Hydrogen in a hard sphere with an axial octupole

In atomic units and without spin, H = ½p² − 1/r + 0.02(2z³ − 3x²z − 3y²z) in the continuum ball r < 3, with ψ = 0 at its wall. Enclose E, the lowest level with L_z = 0. Levels are counted within that sector.

Bounds are rounded outwards (lower ones and floors down, upper ones up). Gaps come from the printed numbers.

Split off U = 0.02(2z³ − 3x²z − 3y²z), which is at least −1.08 in the ball. The rest separates, and local energies bound its first levels:
level | orbital | at least | with U = −1.08
1 | 1s | −0.424 | −1.504
2 | 2p | 0.481 | −0.599
3 | 2s | 1.111 | 0.031
4 | 3d | 1.292 | 0.212
5 | 4f | 2.203 | 1.123

Try f = (3 − r)Y(0, 0), where Y(ℓ, m) are normalized spherical harmonics with Condon–Shortley signs.
  (2z³ − 3x²z − 3y²z)Y(0, 0) = r³[(2√7/7)Y(3, 0)], and ⟨r³⟩ = 135/28.
With ⟨½p²⟩ = 5/9 and ⟨1/r⟩ = 5/6, E ≤ 5/9 − 5/6 ≤ −0.277, and the variance is 0.3033. Temple's bound E ≥ ⟨H⟩ − variance/(ρ − ⟨H⟩) needs a floor ρ under level 2 but above ⟨H⟩, and −0.599 is too low.

To raise it, replace U by sU − 1.08(1 − s), so that every level rises with s. A floor ρ for one level then stays valid at larger s. There, each negative root of (H − ρ)v = μ(H − ρ)²v in a basis gives a floor ρ + 1/μ for one of the levels below (Lehmann). With 105 polynomials, and each s chosen beforehand from their Ritz values:
s | floor used | new floors, from level 1 | seconds, given the matrices
0.8 | 1.123 for level 5 | −0.641, 0.256, 0.886, 1.073 | 0.004
0.95 | 1.073 for level 4 | −0.480, 0.414, 1.045 | 0.004
1 | 1.045 for level 3 | −0.426, 0.467 | 0.004
With ρ = 0.467 as the floor for level 2, the single function f gives about −0.2778 − 0.3033/0.7448, so E ≥ −0.69. Two orthogonal functions, each normalized, do better:
function | row of H | row of H² | coefficient
(3 − r)Y(0, 0) | −0.278, 0.441 | 0.3805, 0.5033 | 5
(3 − r)(r − 3/2)Y(0, 0) | 0.441, 1.167 | 0.5033, 3.1329 | −1
That mixture has ⟨H⟩ ≈ −10.193/26 ≈ −0.392, ⟨H²⟩ ≈ 7.6124/26 ≈ 0.2928 and variance 0.139, so −0.56 ≤ E ≤ −0.39.

Lehmann's lower bound is Temple's for the best mixture. Here it and Ritz's upper bound use polynomials in r, x, y and z that vanish at the wall, and Δ ≈ 0.893 is the distance to level 2.
degree | functions | Lehmann from 0.467 | Ritz | gap/Δ | seconds, given the matrices
1 | 1 | −0.69 | −0.27 | 0.47 | 0.003
2 | 3 | −0.56 | −0.40 | 0.18 | 0.003
3 | 6 | −0.447 | −0.422 | 0.028 | 0.003
4 | 10 | −0.4281 | −0.4252 | 0.0032 | 0.003
5 | 15 | −0.425581 | −0.425530 | 5.7e-5 | 0.003
7 | 28 | −0.4255401 | −0.4255332 | 7.7e-6 | 0.004
9 | 45 | −0.425533679 | −0.425533659 | 2.2e-8 | 0.004
The first floor, −0.599, is below E itself.

The best function has ⟨2z³ − 3x²z − 3y²z⟩ ≈ −0.158 (f has 0), and its largest weights are 0.99939 on Y(0, 0), 6.0e-4 on Y(3, 0), 1.4e-6 on Y(2, 0), 3.3e-7 on Y(4, 0) and 3.0e-7 on Y(6, 0) (uncertified).

Scaling the applied field:
factor | steps in s | level 2's floor before | after | lower | upper
0.1 | 1 | 0.373 | 0.481 | −0.42399 | −0.42398
0.3 | 1 | 0.157 | 0.480 | −0.42411 | −0.42410
0.7 | 2 | −0.275 | 0.474 | −0.42474 | −0.42473
1 | 3 | −0.599 | 0.467 | −0.42554 | −0.42553
1.3 | 3 | −0.923 | 0.457 | −0.42663 | −0.42662